19 free fermions in a floor plan of twelve rectangles

A B · C ·
D E F G ·
H I J K L

The lettered columns are 2, 1, 1, 2 and 3 wide, and the rows, from the top, 1, 1 and 3 high. Spinless fermions fill the lowest 19 levels λₙ of the continuum −∇² in their union, which has hard walls. Bound each level and the total energy. Which particle numbers close a shell?

Bounds, including those on the gaps between levels, are rounded outwards (lower ones down, upper ones up). Gaps and percentages come from the printed bounds.

With area 38, the Li–Yau bound on the sum is 2π×19²/38 ≥ 59.69. Cutting the region into rectangles, and freeing each side that isn't entirely wall, lowers every level. A rectangle's levels are π² times the sum of (half-waves/length)² along x and y:

piece | size | hard on | levels/π²
AB | 3×1 | left, right, top | (1/3)² + (1/2)² = 13/36; (2/3)² + (1/2)² = 25/36; too high: 1 + (1/2)² = 5/4
C | 2×1 | left, right, top | (1/2)² + (1/2)² = 1/2; too high: 1 + (1/2)² = 5/4
DEFGHIJK | 6×4 | left, bottom | (1/12)² + (1/8)² = 13/576; (1/4)² + (1/8)² = 5/64; (1/12)² + (3/8)² = 85/576; (5/12)² + (1/8)² = 109/576; (1/4)² + (3/8)² = 13/64; (5/12)² + (3/8)² = 181/576; (7/12)² + (1/8)² = 205/576; (1/12)² + (5/8)² = 229/576; (1/4)² + (5/8)² = 29/64; (7/12)² + (3/8)² = 277/576; (5/12)² + (5/8)² = 325/576; (3/4)² + (1/8)² = 37/64; too high: (3/4)² + (3/8)² = 45/64
L | 3×3 | right, bottom, top | (1/6)² + (1/3)² = 5/36; (1/2)² + (1/3)² = 13/36; (1/6)² + (2/3)² = 17/36; (1/2)² + (2/3)² = 25/36; too high: (5/6)² + (1/3)² = 29/36

Hard partitions raise every level:

piece | size | levels/π²
ABDEHI | 3×5 | (1/3)² + (1/5)² = 34/225; (1/3)² + (2/5)² = 61/225; (1/3)² + (3/5)² = 106/225; (2/3)² + (1/5)² = 109/225; (2/3)² + (2/5)² = 136/225; (1/3)² + (4/5)² = 169/225; (2/3)² + (3/5)² = 181/225; 1 + (1/5)² = 26/25; too high: (2/3)² + (4/5)² = 244/225
CG | 2×2 | (1/2)² + (1/2)² = 1/2; too high: (1/2)² + 1 = 5/4
F | 1×1 | too high: 1 + 1 = 2
JKL | 6×3 | (1/6)² + (1/3)² = 5/36; (1/3)² + (1/3)² = 2/9; (1/2)² + (1/3)² = 13/36; (1/6)² + (2/3)² = 17/36; (1/3)² + (2/3)² = 5/9; (2/3)² + (1/3)² = 5/9; (1/2)² + (2/3)² = 25/36; (5/6)² + (1/3)² = 29/36; (2/3)² + (2/3)² = 8/9; (1/6)² + 1 = 37/36; too high: (1/3)² + 1 = 10/9

Crouzeix–Raviart levels μₙ on triangles of diameter at most h give 1/λₙ ≤ 1/μₙ + (0.1893h)² (Liu). This proves λ₂₂ ≥ 9.54, which lets the Lehmann–Goerisch method turn 21 piecewise polynomial Ritz functions into lower bounds. Level by level, there are four lower bounds and two upper ones:

n | ≥ cut | ≥ enclosing 9×5 box | ≥ Liu | ≥ Lehmann | ≤ Ritz | ≤ partitioned
1 | 0.222 | 0.516 | 0.744 | 0.74772 | 0.74774 | 1.371
2 | 0.771 | 0.882 | 1.240 | 1.24661 | 1.24662 | 1.492
3 | 1.370 | 1.491 | 1.795 | 1.80291 | 1.80292 | 2.194
4 | 1.456 | 1.700 | 2.221 | 2.23537 | 2.23538 | 2.676
5 | 1.867 | 2.066 | 2.670 | 2.68763 | 2.68765 | 3.565
6 | 2.004 | 2.344 | 2.816 | 2.83914 | 2.83916 | 4.650
7 | 3.101 | 2.675 | 3.623 | 3.65078 | 3.65079 | 4.661
8 | 3.512 | 3.440 | 4.090 | 4.12778 | 4.12780 | 4.782
9 | 3.564 | 3.528 | 4.556 | 4.60646 | 4.60650 | 4.935
10 | 3.564 | 3.674 | 4.634 | 4.67964 | 4.67966 | 5.484
11 | 3.923 | 4.040 | 4.881 | 4.93118 | 4.93119 | 5.484
12 | 4.472 | 4.625 | 5.295 | 5.35586 | 5.35590 | 5.966
13 | 4.660 | 4.649 | 5.858 | 5.93564 | 5.93568 | 6.854
14 | 4.746 | 4.781 | 6.327 | 6.40742 | 6.40769 | 7.414
15 | 4.934 | 5.502 | 6.599 | 6.69191 | 6.69197 | 7.940
16 | 5.568 | 5.965 | 7.069 | 7.17204 | 7.17216 | 7.951
17 | 5.705 | 6.365 | 7.312 | 7.41825 | 7.41866 | 8.773
18 | 6.853 | 6.438 | 7.578 | 7.69776 | 7.69805 | 10.144
19 | 6.853 | 6.599 | 8.190 | 8.33194 | 8.33226 | 10.265

Below, bracketing sums the cut and partitioned columns, and the finer Liu row and the last row sum theirs. The other rows are separate runs. Rows with a polynomial degree use Lehmann–Goerisch and Ritz, on meshes that are plain or graded towards the re-entrant corners. Liu's totals are compared with the last upper bound.

method | size | total ≥ | total ≤ | gap/upper | time
bracketing | 4 and 4 pieces | 69 | 107 | 36% | –
Liu, h = 0.79 | 550 edges | 74.74 | – | 16% | 80 ms
Liu, h = 0.20 | 9112 edges | 87.49 | – | 1.2% | 1.7 s
degree 2 | 167 functions | no bound, as Ritz value 21 is 9.722 | 91.97 | – | 10 ms
degree 3 | 394 functions | 87.2 | 89.0 | 2.0% | 50 ms
degree 3, graded | 700 functions | 87.90 | 88.83 | 1.0% | 70 ms
degree 5, graded | 2876 functions | 88.5660 | 88.5678 | 0.0020% | 0.3 s

With λ₂₀ ≥ 8.69900, the lower bounds' mean spacing is 0.418. The widest proved gaps follow six particles (at least 0.811, or 1.9 spacings), 18 particles (at least 0.633, or 1.5 spacings) and twelve particles (at least 0.579, or 1.4 spacings). Even the narrowest, after nine particles, is at least 0.073, so all 19 levels are simple.